The Hartree–Fock weight in quartet PH⁺, from energy moments

PH⁺ has a bond of 1.51 Å, with z pointing from P to H. Ĥ is the Coulomb Hamiltonian of 5 electrons in all 10 6-31G orbitals outside a frozen core of 10 electrons, where Hartree–Fock (ROHF) fills 4σ² 5σ¹ 2π². Its rounded integrals define a finite-basis problem, not the continuum one. Energies are in mEh, with totals counted from E(ROHF) = −340.857 Eh. The spin-averaged Fock levels are 4σ −1060 (72% on P), 5σ −616 (79% on P), 2π −457 (100% on P), 6σ −95, 7σ 127, 8σ 175, 3π 197 and 9σ 791. Percentages are uncertified weights of orbitals on atoms and, below, of vectors in excitations i → a of the ROHF determinant (only the largest are listed).

ψ is the lowest of 488 ⁴A₂ states (in C₂v), with energy E₀. Bound w = |⟨Φ|ψ⟩|², for the ROHF determinant Φ, from its Lanczos coefficients a_k (diagonal) and b_k, which encode its energy moments, and a sharp floor under the second level. Bounds are rounded outwards. Widths are taken from the printed bounds; other table entries, intermediate steps and diagnostics use unrounded values.

As exceptions, (V/D)², the share of the variance and the share of the slack come from the printed numbers.

The second ⁴A₂ level (74% 4σ → 5σ), rounded down, is β = 197. A verified Cholesky factorization of Ĥ − β plus a rank-one term proves that only ψ lies below it (this step needs the whole matrix, and is not timed below). So w is Φ's whole weight below 197. These are the heaviest excitations in ψ, each with the norm V and mean energy D of its part of ĤΦ, and the first-order weight (V/D)² (all uncertified):
excitation | coupling V | energy D | (V/D)² | weight in ψ
4σ → 6σ | 73 | 705 | 0.011 | 0.013
4σ² → 6σ² | 57 | 1403 | 0.0017 | 0.0027
4σ → 9σ | 50 | 1555 | 0.0010 | 0.0016
4σ² → 5σ 6σ | 30 | 1071 | 0.00078 | 0.0014
4σ 2π → 7σ 3π | 53 | 1549 | 0.0012 | 0.0011

Their V² make up 36% of the variance, b₁² = 203.87². With a₁ = 0, Cantelli's inequality gives w ≥ 197²/(197² + 203.87²) ≈ 0.482. Next, a₂ = 1583.66, so the Ritz values are 791.83 ∓ √(791.83² + 203.87²) = −25.82 and 1609.48. As E₀ is below the first, averaging (Ĥ − 1609.48)² in Φ gives w ≤ (203.87² + 1609.48²)/1635.30² ≈ 0.985 (Gauss). For the other side, the pivots of the Lanczos matrix minus β start from d₁ = −197, with d₂ = 1583.66 − 197 + 203.87²/197 = 1597.6. Closing the chain with a* = β + b₂²/d₂ = 197 + 731.09²/1597.6 = 531.6 makes β an eigenvalue, with the levels −56.8, 197 and 1975 (Gauss–Radau) and the lowest eigenvector (1, −0.2785, 0.3461). No spectrum with these moments has less weight below β (Chebyshev–Markov–Stieltjes), so w ≥ 1/(1 + 0.2785² + 0.3461²) ≈ 0.835.

Repeating this for 10 steps (2 ms to find a_k and b_k), the lowest levels also enclose E₀ (Lehmann, Ritz). The last column uses the uncertified w = 0.96917:
k | a_k | b_k | d_k | a* | E₀ ≥ | E₀ ≤ | w ≥ | w ≤ | width/(1 − w)
1 | 0 | 204 | −197 | −14 | −211.0 | 0 | 0.482 | 1 | 17
2 | 1584 | 731 | 1598 | 532 | −56.8 | −25.8 | 0.835 | 0.985 | 4.9
3 | 2037 | 838 | 1505 | 663 | −37.1 | −30.6 | 0.934 | 0.976 | 1.4
4 | 2073 | 1094 | 1410 | 1046 | −33.9 | −31.7 | 0.955 | 0.972 | 0.55
5 | 3189 | 1212 | 2143 | 882 | −32.66 | −32.10 | 0.9651 | 0.9701 | 0.16
6 | 2830 | 1373 | 1948 | 1164 | −32.37 | −32.18 | 0.9678 | 0.9697 | 0.062
7 | 3211 | 1372 | 2046 | 1117 | −32.274 | −32.215 | 0.96878 | 0.96944 | 0.021
8 | 2724 | 1441 | 1606 | 1490 | −32.251 | −32.226 | 0.96904 | 0.96935 | 0.010
9 | 2740 | 1232 | 1250 | 1411 | −32.244 | −32.233 | 0.96913 | 0.96929 | 0.0052
10 | 2438 | 1499 | 1027 | 2385 | −32.2422 | −32.2369 | 0.969156 | 0.969239 | 0.0027

At k = 3, 84% of the slack is in the lower bound, whose spectrum puts 0.048 at 197. The true second level has 0.00054, and the heaviest excited levels have 0.0037 at 522 (54% 4σ → 6σ), 0.0048 at 596 (49% 2π → 3π) and 0.0030 at 664 (47% 5σ → 8σ), uncertified. Lowering β to 82 or 14 would leave w ≥ 0.845 or 0.510. Knowing E₀ = −32.24 would give Eckart's w ≥ 197/229.24 ≈ 0.859, and Gordon's w ≤ 1/(1 + (32.24/203.87)²) ≈ 0.976, and then [0.949, 0.971] at k = 2, [0.9645, 0.9697] at k = 3 and [0.9678, 0.9694] at k = 4.

Varying P–H, with new orbitals each time:
P–H | b₁ | a₂ | b₂ | β | w ≥ (Cantelli) | w at k = 2 | w later | heaviest excitation
1.30 Å | 207 | 1847 | 776 | 261 | 0.613 | [0.899, 0.988] | [0.9763, 0.9786] at k = 5 | 0.70% 4σ → 6σ
1.51 Å | 204 | 1584 | 731 | 197 | 0.482 | [0.835, 0.985] | [0.9651, 0.9701] at k = 5 | 1.3% 4σ → 6σ
1.80 Å | 192 | 1335 | 651 | 136 | 0.334 | [0.744, 0.981] | [0.9488, 0.9528] at k = 8 | 2.7% 4σ → 6σ
2.00 Å | 172 | 1268 | 555 | 119 | 0.323 | [0.768, 0.983] | [0.9383, 0.9415] at k = 9 | 2.9% 4σ → 6σ
2.40 Å | 159 | 1234 | 454 | 110 | 0.322 | [0.814, 0.985] | [0.9645, 0.9696] at k = 7 | 1.0% 4σ → 6σ

So w is lower at 2.00 Å than at any other value shown.